Necessary and sufficient conditions for the well r/(1 + r)⁴ to bind

In the continuum in three dimensions, H = −∇² − g v(r) (ħ = 1, mass ½), with v(r) = r/(1 + r)⁴. For angular momenta ℓ = 0, 1, 2, 3, 5, 6 and 10, bound the coupling at which the first bound state appears.

Bounds and their coefficients are rounded outwards (lower bounds down, sufficient couplings up). The table of lower bounds and the errors come from the printed numbers.

With t = ln r and λ = ℓ + ½, a sector binds exactly when some w(t), which stands for √r times the radial function, has ∫(w′² + λ²w²) dt < g∫q w² dt, where q = r²v. Hölder's inequality and the sharp Sobolev inequality on the line then require g^p I(p) ≥ C(2λ)^(2p−1), with I(p) = ∫q^p dt and C = p^p Γ(p)²/((p − 1)^(p−1) Γ(2p)) (Glaser–Martin–Grosse–Thirring). p = 1 is Bargmann's condition. Below, y = 1 + r.

I(1) = ∫₁^∞ [1/y² − 2/y³ + 1/y⁴] dy = 1 − 1 + 1/3 = 1/3 ≈ 0.333333, so g ≥ 6λ
I(5/4) = ∫ r^(11/4)/(1 + r)⁵ dr ≈ 0.167042, so g ≥ 10.792λ^(6/5)
I(3/2) = ∫ r^(7/2)/(1 + r)⁶ dr = 7π/256 ≈ 0.0859029, so g ≥ 13.117λ^(4/3)
I(2) = ∫₁^∞ [1/y³ − 5/y⁴ + 10/y⁵ − 10/y⁶ + 5/y⁷ − 1/y⁸] dy = 1/2 − 5/3 + 5/2 − 2 + 5/6 − 1/7 = 1/42 ≈ 0.0238095, so g ≥ 14.966λ^(3/2)
I(3) = ∫₁^∞ [1/y⁴ − 8/y⁵ + 28/y⁶ − 56/y⁷ + 70/y⁸ − 56/y⁹ + 28/y¹⁰ − 8/y¹¹ + 1/y¹²] dy = 1/3 − 2 + 28/5 − 28/3 + 10 − 7 + 28/9 − 4/5 + 1/11 = 1/495 ≈ 0.00202020, so g ≥ 15.274λ^(5/3)
I(4) = ∫₁^∞ [1/y⁵ − 11/y⁶ + 55/y⁷ − 165/y⁸ + 330/y⁹ − 462/y¹⁰ + 462/y¹¹ − 330/y¹² + 165/y¹³ − 55/y¹⁴ + 11/y¹⁵ − 1/y¹⁶] dy = 1/4 − 11/5 + 55/6 − 165/7 + 165/4 − 154/3 + 231/5 − 30 + 55/4 − 55/13 + 11/14 − 1/15 = 1/5460 ≈ 0.000183150, so g ≥ 14.749λ^(7/4)
I(6) = 1/605682 ≈ 1.65103×10⁻⁶, so g ≥ 13.723λ^(11/6)
p → ∞ is Hardy's bound. q peaks at r ≈ 3.00, where dq/dr = −r²(r − 3)/(1 + r)⁵ vanishes, and q ≤ 0.10546875 gives g ≥ 256λ²/27.

The resulting lower bounds on g are:
ℓ | p = 1 | 5/4 | 3/2 | 2 | 3 | 4 | 6 | ∞
0 | 3.00 | 4.69 | 5.20 | 5.291 | 4.81 | 4.38 | 3.85 | 2.37
1 | 9.00 | 17.5 | 22.5 | 27.4 | 30.02 | 29.98 | 28.8 | 21.3
2 | 15.0 | 32.4 | 44.5 | 59.1 | 70.3 | 73.30 | 73.62 | 59.2
3 | 21.0 | 48.5 | 69.7 | 97.9 | 123 | 132.0 | 136.42 | 116
5 | 33.0 | 83.4 | 127 | 193 | 261 | 291 | 312.4 | 286
6 | 39.0 | 101 | 159 | 248 | 345 | 390 | 424 | 400
10 | 63.0 | 181 | 301 | 509 | 769 | 903 | 1022 | 1045

Any trial w gives a sufficient coupling, the left side's integral over the right's. Calogero's has a kink at r = R, and the Sobolev optimizers are smooth.
ℓ = 0: √min(r/R, R/r) with R = 3.4 gives 1/0.14995, or 6.67. sech(ln(r/3.7)/2) gives (4/3)/0.248134, or 5.374.
ℓ = 1: min(r/R, R/r)^(3/2) with R = 3.1 gives 3/0.065607, or 45.8. sech²(3 ln(r/3.3)/4) gives (24/5)/0.158634, or 30.259.
ℓ = 2: min(r/R, R/r)^(5/2) with R = 3.1 gives 5/0.041028, or 121.9. sech⁵(ln(r/3.2)/2) gives (2560/231)/0.149368, or 74.20.
ℓ = 3: min(r/R, R/r)^(7/2) with R = 3.1 gives 7/0.029689, or 236. sech⁵(7 ln(r/3.1)/10) gives (512/33)/0.113444, or 136.77.
ℓ = 5: min(r/R, R/r)^(11/2) with R = 3 gives 11/0.019060, or 578. sech⁸(11 ln(r/3.1)/16) gives (32768/1105)/0.0929343, or 319.09.
ℓ = 6: min(r/R, R/r)^(13/2) with R = 3 gives 13/0.016155, or 805. sech⁸(13 ln(r/3.1)/16) gives (32768/935)/0.0796964, or 439.8.
ℓ = 10: min(r/R, R/r)^(21/2) with R = 3 gives 21/0.010028, or 2095. sech⁸(21 ln(r/3)/16) gives (688128/12155)/0.0504250, or 1123.

A validated node count gives the true thresholds, and relative errors are measured from the middle of its interval. The table has them for the better upper bound and for the best finite p above. Its last columns share out the latter's loss, unless that is negligible, between the two inequalities, in the true state (uncertified).
ℓ | between | upper bound's error | p | its error | Hölder's share | Sobolev's
0 | 5.3455 and 5.3456 | 0.53% | 2 | 1.0% | 69% | 31%
1 | 30.1712 and 30.1713 | 0.29% | 3 | 0.50% | 63% | 37%
2 | 73.924 and 73.925 | 0.37% | 6 | 0.41% | 56% | 44%
3 | 136.629 and 136.630 | 0.10% | 6 | 0.15% | 60% | 40%
5 | 318.918 and 318.919 | 0.054% | 6 | 2.0% | 53% | 47%
6 | 438.50 and 438.51 | 0.30% | 6 | 3.3% | 53% | 47%
10 | 1106.4 and 1106.5 | 1.5% | 6 | 7.6% | 53% | 47%